First hole band in a continuum model of twisted bilayer WSe₂ at 2°

Take a moiré period of 9.5 nm and a mass of 0.43 mₑ, rounded so that a wave p = (h, j), in reciprocal vectors 60° apart, costs 52|p|² = 52(h² + hj + j²) meV. Summing over g = (1, 0), (−1, 1), (0, −1), and with illustrative couplings, one valley's holes see −22 Σ cos(g·r + 108°) in layer 1 and −22 Σ cos(g·r − 108°) in layer 2. Tunnelling out of layer 2 multiplies by −6 Σ exp(iq·r), over q = (−1/3, −1/3), (2/3, −1/3), (−1/3, 2/3). Bloch vector k has p = k + G + K in layer 1 and k + G − K in layer 2, with K = (1/3, 1/3). G is any reciprocal vector. With bands E₁(k) ≤ E₂(k) ≤ …, bound the first one's width W and the gap Δ = min E₂ − max E₁, and test whether the band is topological.

Bounds not marked as approximate are rounded outwards (lower ones down, upper ones up), scaled squared distances up and margins down. Percentages and bounds on W and Δ come from the printed numbers.

The potential is at least −64.6 and the tunnelling at most 18 in norm, so H ≥ 52|p|² − 82.6. Using that on the waves beyond a cutoff, in the Schur complement, gives a lower matrix to set against Ritz's. At Γ and ±K, combine each wave with its turns by 120°, which takes (1, 0) to (−1, 1), and by 240°, weighted by 1, ωᵐ and ω²ᵐ, with ω = exp(2πi/3). H conserves this rotation index m, and the waves with |p|² ≤ 1/3 give these small matrices:

k | m | layer: diagonal entry | size of coupling | lowest level ≤ | with more waves
Γ | 0 | 1: 52/3 − 22 cos 108° ≈ 24.132; 2: 52/3 − 22 cos 108° ≈ 24.132 | 12 | 12.14 | [9.65, 9.66]
Γ | 1 | 1: 52/3 − 22 cos 228° ≈ 32.054; 2: 52/3 − 22 cos 228° ≈ 32.054 | 6 | 26.06 | [15.24, 15.25]
Γ | 2 | 1: 52/3 − 22 cos 348° ≈ −4.186; 2: 52/3 − 22 cos 348° ≈ −4.186 | 6 | −10.18 | [−15.93, −15.92]
K | 0 | 1: 52/3 − 22 cos 108° ≈ 24.13; 2: 0 | 6√3 | −3.85 | [−17.52, −17.51]
K | 1 | 1: 52/3 − 22 cos 348° ≈ −4.186 | – | −4.18 | [−13.66, −13.65]
K | 2 | 1: 52/3 − 22 cos 228° ≈ 32.054 | – | 32.06 | [20.22, 20.23]

Inversion with the layers swapped gives −K the levels of K, with the same m. In the whole zone |k| ≤ 1/√3, and one lower matrix serves for all levels below −10 if the omitted waves lie higher:

waves | omitted waves at least | upper − lower for E₁ and E₂ at the corners
24 | 52(√(13/3) − 1/√3)² − 82.6 ≈ 35 | up to about 3.0
42 | 52(√(19/3) − 1/√3)² − 82.6 ≈ 113 | up to about 0.13
72 | 52(√(31/3) − 1/√3)² − 82.6 ≈ 279 | up to about 0.0013

The symmetry k → −k, the rotations and a mirror with complex conjugation leave 1/12 of the zone, a triangle with corners Γ = (0, 0), M = (1/2, 0) and K = (1/3, 1/3). Cut it into cells, and let μ ≤ E₁ be the lower matrix's least eigenvalue. For any point c, μ − 52|k − c|² is concave in k, so its least value at the corners bounds the whole cell. With rounded entries, four triangles give E₁ ≥ −18.33:

corners | μ there | c | 52 × squared distance to c | least difference
Γ, (1/4, 0), (1/6, 1/6) | −15.93, −16.45, −16.63 | (0.1, 0.1) | 1.56, 0.91, 0.70 | −17.49
(1/6, 1/6), (1/3, 1/12), K | −16.63, −16.82, −17.52 | (0.27, 0.27) | 1.67, 1.41, 0.63 | −18.30
(1/4, 0), M, (1/6, 1/6) | −16.45, −16.82, −16.63 | (0.34, 0.08) | 1.13, 1.00, 1.18 | −17.82
(1/3, 1/12), M, K | −16.82, −16.82, −17.52 | (0.4, 0.19) | 1.20, 1.41, 0.81 | −18.33

From above, freeze each cell's lowest state at its centre. Its energy is convex in k, so the corners prove E₁ ≤ −14.93:

corners | frozen state's energy there
Γ, (1/4, 0), (1/12, 1/12) | −14.93, −15.54, −15.99
(1/12, 1/12), (1/4, 0), (1/6, 1/6) | −15.75, −16.04, −16.22
(1/6, 1/6), M, K | −15.35, −15.34, −16.32
(1/4, 0), M, (1/6, 1/6) | −15.94, −15.41, −15.80

E₂ is bounded from below like E₁, after adding to the lower matrix a large multiple of the projector on the centre's lowest state, which has rank one. Conversely, E₁ ≤ −17.5151 at K, E₁ ≥ −15.9225 at Γ and E₂ ≤ −14.1917 at M, so Δ ≤ 1.7308 and W ≥ 1.5926. The slack is the distance to that, as a share of it. Now bisect the worst cell repeatedly, each half keeping its parent's bound if that is better. Here the corner values and distances aren't rounded.

triangles, at most | min E₁ ≥ | max E₁ ≤ | min E₂ ≥ | W ≤ | slack | time
4 | −18.28 | −14.93 | −15.44 | 3.35 | 110% | 0.1 s
16 | −17.540 | −15.892 | −14.269 | 1.648 | 3.5% | 0.7 s
64 | −17.5155 | −15.9223 | −14.1926 | 1.5932 | 0.038% | 2.6 s

So 1.5926 ≤ W ≤ 1.5932 and 1.7297 ≤ Δ ≤ 1.7308 meV. The band is isolated, with Δ/W ≥ 1.0, and has m = 2, 0 and 0 at Γ, K and −K. Up to sign, their sum is the Chern number modulo 3, so it isn't zero.

As the phase varies from its 108°, these are the lowest state's m and the least margin by which it lies below the next:

phase | Γ | K | −K
10° | 0, by 29 | 0, by 28 | 0, by 28
40° | 0, by 25 | 0, by 26 | 0, by 26
70° | 0, by 0.66 | 0, by 12 | 0, by 12
100° | 2, by 4.9 | 0, by 4.4 | 0, by 4.4
130° | 2, by 4.9 | 0, by 3.5 | 0, by 3.5
160° | 2, by 6.3 | 0, by 6.3 | 0, by 6.3

So bands 1 and 2 touch at Γ between 70 and 100°.